Which of these steps are valid? Checking proposed lower bounds for the ²D° energy of Fe¹⁹⁺

In Fe¹⁹⁺, N = 7 electrons move around a fixed nucleus of charge Z = 26. In atomic units their nonrelativistic Hamiltonian is H = Σ h_i + Σ 1/r_ij, with h = −½∇² − Z/r and the second sum over the 21 pairs. We bound E, the lowest energy with total spin S = 1/2, orbital angular momentum L = 2 and odd parity, in the continuum and not just in a basis set. H conserves those and the z components of S and L, so we fix them all. States and levels of H always mean those of this sector. Working is shown rounded, but the final bounds have been verified in interval arithmetic from the exact integrals. Bounds on E are rounded outwards, and other bounds may be too. Some working uses unrounded values, so its last digits may not match, and a number printed as zero may only be small.

Shells and pairs
The levels of h are −Z²/2n², which is −338 for the K shell (1s) and −84.5 for the L shell (2s and 2p). Call everything orthogonal to them external, or X. There h ≥ −Z²/18 = −37.6. The lowest occupation of the shells is K²L⁵, with a one-electron energy of −(13/8)Z² = −1098.5. Its only ²D° term comes from the configuration 1s² 2s² 2p³. Call it Φ. Here are the hydrogenic pair states, with the mean number of pairs that Φ has in each.
pair | number | ⟨r₁₂⟩ | ⟨1/r₁₂⟩
1s² ¹S | 1 | 0.08413 | 16.25
1s2s ¹S | 1 | 0.2373 | 6.027
1s2s ³S | 3 | 0.2408 | 4.886
1s2p ¹P° | 3/2 | 0.1965 | 6.757
1s2p ³P° | 9/2 | 0.2070 | 5.869
2s² ¹S | 1 | 0.3256 | 3.910
2s2p ¹P° | 3/2 | 0.2587 | 4.977
2s2p ³P° | 9/2 | 0.3425 | 3.453
2p² ¹S | 0 | 0.2628 | 5.637
2p² ³P | 3/2 | 0.2776 | 4.266
2p² ¹D | 3/2 | 0.2717 | 4.814
The pairs 2s² ¹S and 2p² ¹S have the same symmetry. The element between them is 0.07260 for r₁₂.

The upper bound
Summed over the pairs, the repulsion is 16.25 + 6.027 + 3·4.886 + (3/2)·6.757 + (9/2)·5.869 + 3.910 + (3/2)·4.977 + (9/2)·3.453 + (3/2)·4.266 + (3/2)·4.814 = 114.0, so the hydrogenic state has the energy −984.5. With Z − q in place of Z in its orbitals, it has −(13/8)(Z² − q²) + 4.385(Z − q). That is least at q = 1.35, and gives E ≤ −987.4. Hydrogenic orbitals with the separate charges 25.6 for 1s, 24.2 for 2s and 23.1 for 2p, made orthogonal in order of n, give E ≤ −989.2.

A valid lower bound to start from
Bazley's inequality says that 1/r₁₂ ≥ Π(Π r₁₂ Π)⁻¹Π for any projector Π on pair states. For each pair we may choose Π according to where the other electrons are, since that commutes with everything that acts on the pair. Take Π to project on the KK, KL or LL pair states, whichever makes the number of K electrons 2. The resulting Hamiltonian conserves the occupation of the shells. With two K electrons, each pair within the K and L shells keeps a repulsion of 1/⟨r₁₂⟩. The exception is 2s² ¹S with 2p² ¹S, whose 2 × 2 matrix has to be inverted. That gives them 3.273 and 4.055, with −0.9044 between them. All other pairs keep nothing.

Φ keeps a repulsion of 11.89 + 4.214 + 3·4.152 + (3/2)·5.090 + (9/2)·4.831 + 3.273 + (3/2)·3.865 + (9/2)·2.919 + (3/2)·3.602 + (3/2)·3.681 = 91.1, which gives an energy of −1007.4. Each other occupation that occurs in the sector has a floor under its energy.
occupation | one-electron energy ≥ | lowest term | repulsion kept | floor
K²L⁴X | −1051.6 | 1s² 2s² 2p² with 1s² 2p⁴ ³P | 67.6 | −984.0
K²L³X² | −1004.6 | 1s² 2s² 2p with 1s² 2p³ ²P° | 47.8 | −956.8
Of the remaining occupations that symmetry doesn't rule out, K²L²X³ has the lowest floor, −926.0.
So −1007.5 ≤ E ≤ −989.2. Here, as exercises, are some proposals for other steps that a proof might take. We set them knowing the answers, and any of them may be wrong on purpose. An operator inequality has to hold in every state, so one test function can refute it, but only an argument can confirm it.

Proposal 1
Remove the angles, with 1/r₁₂ ≥ 0.45/√(r₁² + r₂²).
Check: The mean of 1/r₁₂ over directions is 1/max(r₁, r₂), which has the sum 118 in Φ. But the inequality has to hold in every direction. With the electrons on opposite sides at the same radius r, it needs 1/2r ≥ 0.45/(√2 r). That is the worst case, since r₁₂ ≤ r₁ + r₂ ≤ √2 √(r₁² + r₂²). So the step is valid, but it keeps less than 0.45·118 = 53.2 in Φ.

Proposal 2
Use Temple's inequality, E ≥ μ − σ²/(β − μ), where μ and σ² are the mean and variance of H in Φ. For the second level β, take the one-electron energy of K²L⁴X.
Check: Here μ = −984.5 and σ² = 673. With β = −1051.6, the formula gives −974.5. The inequality needs β to be above μ, and no higher than the true second level. The second condition holds, since the repulsion is positive. But the first fails, and the result is above our upper bound, so the step is false. A better β is available. What we have proved is that H is at least −984.0 on the sector's states orthogonal to Φ, so by the min-max principle its second level is at least that. That floor isn't clearly above μ, so Temple's inequality is of no use.

Proposal 3
Give both ψ = 2p² ¹D and the excited pair ψ′ = 2p3p ¹D some repulsion, with 1/r₁₂ ≥ 2.89|ψ⟩⟨ψ| + 1.9|ψ′⟩⟨ψ′|.
Check: The mean distances are 0.2717 and 0.5113, whose inverses are 3.68 and 1.96, so each term would be valid alone. But the two states have the same symmetry, and r₁₂ has an element of size 0.0738 between them. The sum is valid exactly if the 2 × 2 matrix of r₁₂ is at most diag(1/2.89, 1/1.9). The diagonal margins are 0.0743 and 0.0150, and their geometric mean, 0.0334, has to be at least that element. So the step is false. The second coefficient would have to come down to 1/(0.5113 + 0.0738²/0.0743) = 1.71.

Proposal 4
Let the pair state ψ = 1s2p ³P° keep more, at the price of an attraction in every other pair state: 1/r₁₂ ≥ 5.36|ψ⟩⟨ψ| − κ(1 − |ψ⟩⟨ψ|), with κ = 3.
Check: This gives up 5.869 − 5.36 = 0.509 in ψ. Test it on f = [1 + c(r₁₂ − ⟨r₁₂⟩)]ψ, which keeps the electrons further apart and has ⟨ψ|f⟩ = 1. With u = ⟨r₁₂⟩⟨1/r₁₂⟩ − 1 = 0.215, its repulsion is ⟨1/r₁₂⟩ − 2cu + c²u⟨r₁₂⟩, and its weight outside ψ is c² times the variance of r₁₂, which is 0.00762. At the worst c, 3.19, we find that ψ must give up at least 0.215²/(0.215·0.207 + 3·0.00762) = 0.685. So the step is false. For a sufficient condition, the Schur complement shows that it is enough to give up 1/(1/Δ + κ/σ²), where Δ = ⟨1/r₁₂⟩ − 1/⟨r₁₂⟩ = 1.04 and σ² = 9.44 is the variance of 1/r₁₂. That comes to 0.780, so the step becomes valid with 5.08 in place of 5.36.

Proposal 5
Sharpen Bazley's inequality for the KL and LL pairs of Φ, by letting a pair that leaves its shells attract with strength κ = 12. Those pairs now lose Δ = 18.6 of their repulsion, and the parts of ψ/r₁₂ that leave their shells have a total squared norm of σ² = 234. The Schur complement cuts the loss to 1/(1/Δ + κ/σ²) = 9.52. Since −984.0 − κ is still high enough, E ≥ −998.4.
Check: The inequality for each pair is right. But a state pays κ once for every pair whose removal leaves the same shells as removing one of those pairs from K²L⁵. The lowest floor after paying is that of K²L⁴X, which has six such pairs, and falls to −984.0 − 6·12 = −1056.0. So the step is unproved, and that floor is all that it gives.

Proposal 6
Carry our bound over to the same term of Cr¹⁷⁺ by scaling, which gives −1007.5·(24/26)² = −858.5.
Check: With lengths in units of 1/Z, H/Z² is a fixed one-electron operator plus 1/Z times the repulsion. So E/Z² can only fall as Z rises, and a lower bound on it carries over to smaller charges only. A trial state for Cr¹⁷⁺, with the charges 23.7 for 1s, 22.3 for 2s and 21.1 for 2p, made orthogonal in order of n, has the energy −835.5. So the step is valid, and leaves a window of 23.0.

Proposal 7
Keep part of the repulsion in all the other pair states too. With ψ = 2s2p ³P°, V = 1/r₁₂ and Q = 1 − |ψ⟩⟨ψ|, use V ≥ 2.55|ψ⟩⟨ψ| + 0.3QVQ.
Check: Bazley's loss Δ = 3.453 − 1/0.3425 = 0.534 is a Schur complement: it is what the coupling QVψ costs when all of QVQ is there to resist it. With only 0.7 of QVQ left, the cost is Δ/0.7 = 0.763, and it is reached by f = [1 + c(r₁₂ − ⟨r₁₂⟩)]ψ with c = 1/(0.7⟨r₁₂⟩) = 4.17. So ψ can keep up to 2.691, and the step is valid.